Sum-rule bounds on the frontier π polarizability of phenalenone

Phenalenone, C₁₃H₈O, has the SMILES O=C1C=Cc2cccc3cccc1c23, whose order numbers its heavy atoms. It is held planar, with these (y, z) in Å: O1 (−0.09, 3.64), C2 (0.35, 2.49), C3 (1.79, 2.21), C4 (2.28, 0.94), C5 (1.41, −0.22), C6 (1.91, −1.51), C7 (1.04, −2.63), C8 (−0.33, −2.45), C9 (−0.89, −1.14), C10 (−2.29, −0.92), C11 (−2.80, 0.37), C12 (−1.93, 1.48), C13 (−0.55, 1.30), C14 (−0.01, −0.02). Hydrogens lie on the outer bisectors, with C–H = 1.09 Å. Ĥ is the Coulomb Hamiltonian of 8 of its 14 valence π electrons (86 electrons in all are frozen) in 8 orbitals: π₄² π₅² π₆² π₇² of Hartree–Fock (RHF) in 6-31G, and the lowest 4 of the 7 virtual π combinations closest to the STO-3G space. Its rounded integrals define a finite-basis problem, not the continuum one. Energies are in Eh, with totals counted from E(RHF) = −571.614 Eh. The Fock levels are π₄ −0.422 (21% on C8), π₅ −0.360 (21% on C3), π₆ −0.337 (21% on C9), π₇ −0.293, π₈ 0.087, π₉ 0.195 (24% on C14), π₁₀ 0.222 (20% on C10) and π₁₁ 0.236. Percentages are uncertified weights of orbitals on atoms and, below, of vectors in excitations i → a of the RHF determinant (only the largest are listed).

ψ is the lowest of 1764 ¹A′ states (in Cs). An excited state n, at ω above it, has strength s = |⟨n|Z|ψ⟩|², where Z sums the electrons' coordinates. Bound α_zz = 2Σs/ω, and likewise α_yy, in atomic units, from the sums m_k = Σsωᵏ, which are expectation values in ψ, and a sharp floor under ω. Bounds are rounded outwards. Widths are taken from the printed bounds; other table entries, intermediate steps and diagnostics use unrounded values.

Z takes ψ into 1763 excited ¹A′ states, as 35% π₇ → π₈, 12% π₅ → π₁₀ and 10% π₆ → π₈. The lowest (69% π₇ → π₈) has ω ≥ Δ = 0.238. Both ψ and Δ come from an untimed diagonalization, and are then verified. The sums are m₀ = 14.4619, m₁ = 5.31127, m₂ = 2.08109 and m₃ = 0.878494. Putting every ω at Δ gives Unsöld's α_zz ≤ 2m₀/Δ = 28.924/0.238 ≈ 122. The mean is a₁ = m₁/m₀ = 0.36726, so by convexity α_zz ≥ 28.924/0.36726 ≈ 78.7. With the variance b₁² = m₂/m₀ − a₁² ≈ 0.00902, the worst case is a 2×2 matrix with elements a₁, b₁ and a* that has one level at Δ. That needs a* = 0.238 + 0.00902/(0.36726 − 0.238) ≈ 0.3078, so α_zz ≤ 28.924/(0.36726 − 0.00902/0.3078) ≈ 85.6. From m₃ the true element is a₂ ≈ 0.5080, and 28.924/(0.36726 − 0.00902/0.5080) ≈ 82.7 is a lower bound again. In general the sums through m_2k fix k Lanczos steps, and α_zz = 2m₀/(a₁ − b₁²/(a₂ − b₂²/…)). As the derivatives of 1/ω alternate in sign, this is too low when cut off after a_k (Gauss), and too high when closed by the a* that puts a pole at Δ (Radau):
k | a_k | b_k | a* | α_zz ≥ | ≤ | width/middle
1 | 0.3673 | 0.09498 | 0.3078 | 78.7 | 85.6 | 8.4%
2 | 0.5080 | 0.2715 | 0.6063 | 82.7 | 84.2 | 1.8%
3 | 0.7927 | 0.3044 | 0.7349 | 83.71 | 83.95 | 0.29%
4 | 1.121 | 0.4069 | 0.6669 | 83.851 | 83.900 | 0.058%
5 | 1.214 | 0.5514 | 0.7938 | 83.874 | 83.888 | 0.017%

The 5 steps take 15 ms. At k = 2, Gauss puts the rounded strengths 11.54 at 0.319 and 2.93 at 0.556, and Radau 3.75 at 0.238, 10.47 at 0.402 and 0.24 at 0.841. The uncertified spectrum's main lines are 2.32 at 0.239 (69% π₇ → π₈), 1.32 at 0.257 (54% π₆ → π₈) and 4.15 at 0.424 (54% π₅ → π₁₀). Radau's pole at Δ gives 37% of its bound, and the real level 23% of α_zz. The upper side has 16% of the unrounded slack. The oscillator strengths sum to 2m₁ = 10.6, against 8 active electrons, and Kirkwood's continuum formula 4m₀²/8 = 104.6 is no lower bound here: it exceeds the upper one.

Y takes ψ into 1763 excited ¹A′ states, as 19% π₇ → π₉, 19% π₆ → π₈ and 11% π₅ → π₁₁. The lowest (69% π₇ → π₈) has ω ≥ Δ = 0.238. Here m₀ = 10.93, so α_yy ≤ 21.85/0.238 ≈ 91.9, and then:
k | a_k | b_k | a* | α_yy ≥ | ≤ | width/middle
1 | 0.3968 | 0.07768 | 0.2760 | 55.0 | 58.3 | 5.8%
2 | 0.5339 | 0.2788 | 0.5393 | 56.68 | 57.31 | 1.1%
3 | 0.8327 | 0.3434 | 0.6401 | 57.03 | 57.17 | 0.25%

By each table's last row, the difference α_zz − α_yy lies in [26.704, 26.858], and its sign is settled at k = 1. At a frequency ν < 0.238, 2/ω becomes 1/(ω − ν) + 1/(ω + ν). At k = 5, the ν² coefficient of α_zz lies in [849.6, 853.3], and α_zz(ν) in:
ν | k = 1 | k = 2 | k = 5
0.071 | [81.8, 91.0] | [86.6, 88.9] | [88.448, 88.488]
0.14 | [92.1, 113.1] | [100.6, 108.0] | [106.23, 106.59]
0.21 | [117, 249] | [139, 215] | [183, 199]